Exactly solvable pieces for the spin-2 Heisenberg model on the breathing pyrochlore lattice, J = (3/4, 1)

Spins 2 sit on the infinite breathing pyrochlore lattice. Its 3D cell has four sites (A1 to A4), and A2(0,0,1) is A2 shifted by (0,0,1) cells. Each cell's twelve bonds form two symmetry classes:
class 1, J₁ = 3/4: A1–A2, A1–A3, A1–A4, A2–A3, A2–A4, A3–A4 (making tetrahedra)
class 2, J₂ = 1: A1–A2(0,0,1), A1–A3(0,−1,0), A1–A4(−1,0,0), A2–A3(0,−1,−1), A2–A4(−1,0,−1), A3–A4(−1,1,0) (making tetrahedra)
H = Σ J Sᵢ·Sⱼ counts each bond once, with ħ = 1. Bound the ground-state energy per site, e.

Decimal bounds are rounded outwards (lower ones down, upper ones up). Gaps and percentages come from the printed numbers.

Let cₖ be the mean of ⟨S·S⟩ over class k. The classes have 3/2 and 3/2 bonds per site, so e = (9/8)c₁ + (3/2)c₂. An operator inequality on a small piece, averaged over its symmetry copies, constrains c₁ and c₂ in any state. Minimizing e under such constraints gives a lower bound. A piece's sites are numbered as listed, and a sum of spins shares its letter with its quantum number.

Single bonds allow −6 ≤ c₁, c₂ ≤ 4, so e ≥ −63/4, with the optimum c = (−6, −6).

Stars.
(a) On the four-arm star {A1, A2, A2(0,0,1), A3(0,−1,0), A4(−1,0,0)}, K = S₂+S₃+S₄+S₅ and T = S₁+K give S₁·K = (1/2)T(T+1) − (1/2)K(K+1) − 3, with minimum −18 at (K, T) = (8, 6) (next −16 at (7, 5), then −14 at (6, 4)). Its bonds 1–2 (class 1) and 1–3, 1–4, 1–5 (class 2) give c₁ + 3c₂ ≥ −18, which the last optimum's −24 violates.
(b) On the six-arm star {A1, A2, A3, A4, A2(0,0,1), A3(0,−1,0), A4(−1,0,0)}, K = S₂+…+S₇ and T = S₁+K give S₁·K = (1/2)T(T+1) − (1/2)K(K+1) − 3, with minimum −26 at (K, T) = (12, 10) (next −24 at (11, 9), then −22 at (10, 8)). Its bonds 1–2, 1–3, 1–4 (class 1) and 1–5, 1–6, 1–7 (class 2) give 3c₁ + 3c₂ ≥ −26, which the last optimum's −36 violates.
By (a) and (b), e = (3/16)(c₁ + 3c₂) + (5/16)(3c₁ + 3c₂) ≥ −27/8 − 65/8 = −23/2, now at c = (−4, −14/3).

Simplices.
(c) On the tetrahedron {A1, A2(0,0,1), A3(0,−1,0), A4(−1,0,0)}, T = S₁+S₂+S₃+S₄ gives S₁·S₂ + S₁·S₃ + S₁·S₄ + S₂·S₃ + S₂·S₄ + S₃·S₄ = (1/2)T(T+1) − 12, with minimum −12 at T = 0 (next −11 at 1, then −9 at 2). Its six bonds of class 2 give 6c₂ ≥ −12, which the last optimum's −28 violates.
(d) The tetrahedron {A1, A2, A3, A4} has the levels of (c). Its six bonds of class 1 give 6c₁ ≥ −12, which the last optimum's −24 violates.
By (c) and (d), e = (1/4)(6c₂) + (3/16)(6c₁) ≥ −3 − 9/4 = −21/4, now at c = (−2, −2).

Complete multipartite pieces gain nothing, as c = (−2, −2) still satisfies both inequalities kept for these pieces: 4c₁ ≥ −20, from equal weights on the square {A1, A2, A3, A4} (opposite corners first); and 4c₂ ≥ −20, from equal weights on the square {A1, A2(0,0,1), A3(0,−1,0), A4(−1,0,0)} (opposite corners first).

Pieces with weighted inner bonds.
(e) On the 7-site piece {A1, A2, A3, A4, A2(0,0,1), A3(0,−1,0), A4(−1,0,0)}, K = S₂+S₃+S₄, L = S₅+S₆+S₇, M = K+L and T = S₁+M give 3S₁·M + 2(S₅·S₆ + S₅·S₇ + S₆·S₇) + 2(S₂·S₃ + S₂·S₄ + S₃·S₄) = (3/2)T(T+1) − (3/2)M(M+1) + L(L+1) + K(K+1) − 45, with minimum −54 at (K, L, M, T) = (2, 2, 4, 2), (2, 3, 5, 3) and (3, 3, 6, 4) (next −52), up to swapping like groups of sites. Its six class-1 and six class-2 bonds, counted with their weights, give 15c₁ + 15c₂ ≥ −54, which the last optimum's −60 violates.
By (c) and (e), e = (1/16)(6c₂) + (3/40)(15c₁ + 15c₂) ≥ −3/4 − 81/20 = −24/5, now at c = (−8/5, −2).

Trial states give upper bounds.
Put A3 and A4 down and A1 and A2 up in every cell. Then 4 of 6 and 4 of 6 bonds are antiparallel, so c = (−4/3, −4/3) and e ≤ −7/2 = −3.5.
On each antiparallel bond, with i up and j down, now apply exp(−2iθ SˣᵢSʸⱼ), and write s = sin θ, u = cos θ. These gates commute, and a partner of spin S shortens a site's mean spin by u^(2S). Summing 2S over a site's partners gives m = 16. With g = uᵐ⁻¹, a gated bond's ⟨S·S⟩ is multiplied by gᵢgⱼ + s(gᵢ + gⱼ), and any other's by u^(2S) for each partner that its ends don't share:
  c₁ = (4/3)u¹⁶ − (8/3)u³⁰ − (16/3)su¹⁵
  c₂ = (4/3)u¹⁶ − (8/3)u³⁰ − (16/3)su¹⁵
At s = 0.09, c ≈ (−1.56266, −1.56266) and e ≤ −4.1019.
Or isolate the bonds {A1, A2(0,0,1)} and {A3, A4(−1,1,0)}, repeated in every cell. Rotation-averaged ground states make all other bonds vanish. So e ≤ (−2 × 6)/4 = −3.

Each row keeps the pieces above it, except in the last column. Gaps run from the exact fractions above to the −4.1019 of the gated state, relative to its magnitude.
pieces added | inequalities kept for these pieces (the strongest for each left side) | e ≥ | gap | e ≥ from these and single bonds
single bonds | 4 | −15.7500 | 284% | −15.7500
stars | 7 | −11.5000 | 180% | −11.5000
simplices | 2 | −5.2500 | 28% | −5.2500
complete multipartite pieces | 2 | −5.2500 | 28% | −13.1250
pieces with weighted inner bonds | 116 | −4.8000 | 17% | −4.8000
The last column also rests on:
  15c₂ ≥ −30, from weights 3 (2–3, 2–4, 3–4) and 2 (1–2, 1–3, 1–4) on the tetrahedron {A1, A2(0,0,1), A3(0,−1,0), A4(−1,0,0)}
  for complete multipartite pieces, e = (9/32)(4c₁) + (3/8)(4c₂) ≥ −45/8 − 15/2 = −105/8
  for pieces with weighted inner bonds, e = (1/40)(15c₂) + (3/40)(15c₁ + 15c₂) ≥ −3/4 − 81/20 = −24/5
Of the inequalities kept in all rows together, 119 aren't printed above, as no bound in the table needs them.

So −4.8000 ≤ e ≤ −4.1019. The gated state leaves slack 2.6240 in (c) and 7.1202 in (e). Multiplied by 1/16 and 3/40, that is 23.5% and 76.5% of the gap of 0.6981. With e ≤ −4.1019, single bonds and the lettered inequalities force −2.000 ≤ c₁ ≤ −0.979; −2.000 ≤ c₂ ≤ −1.234.

Varying J₁ alone needs no new inequality. The bound is then a broken line:
J₁ | optimal c | e ≥
0 to 1 | (−8/5, −2) | −3 − (12/5)J₁
1 to 2 | (−2, −8/5) | −12/5 − 3J₁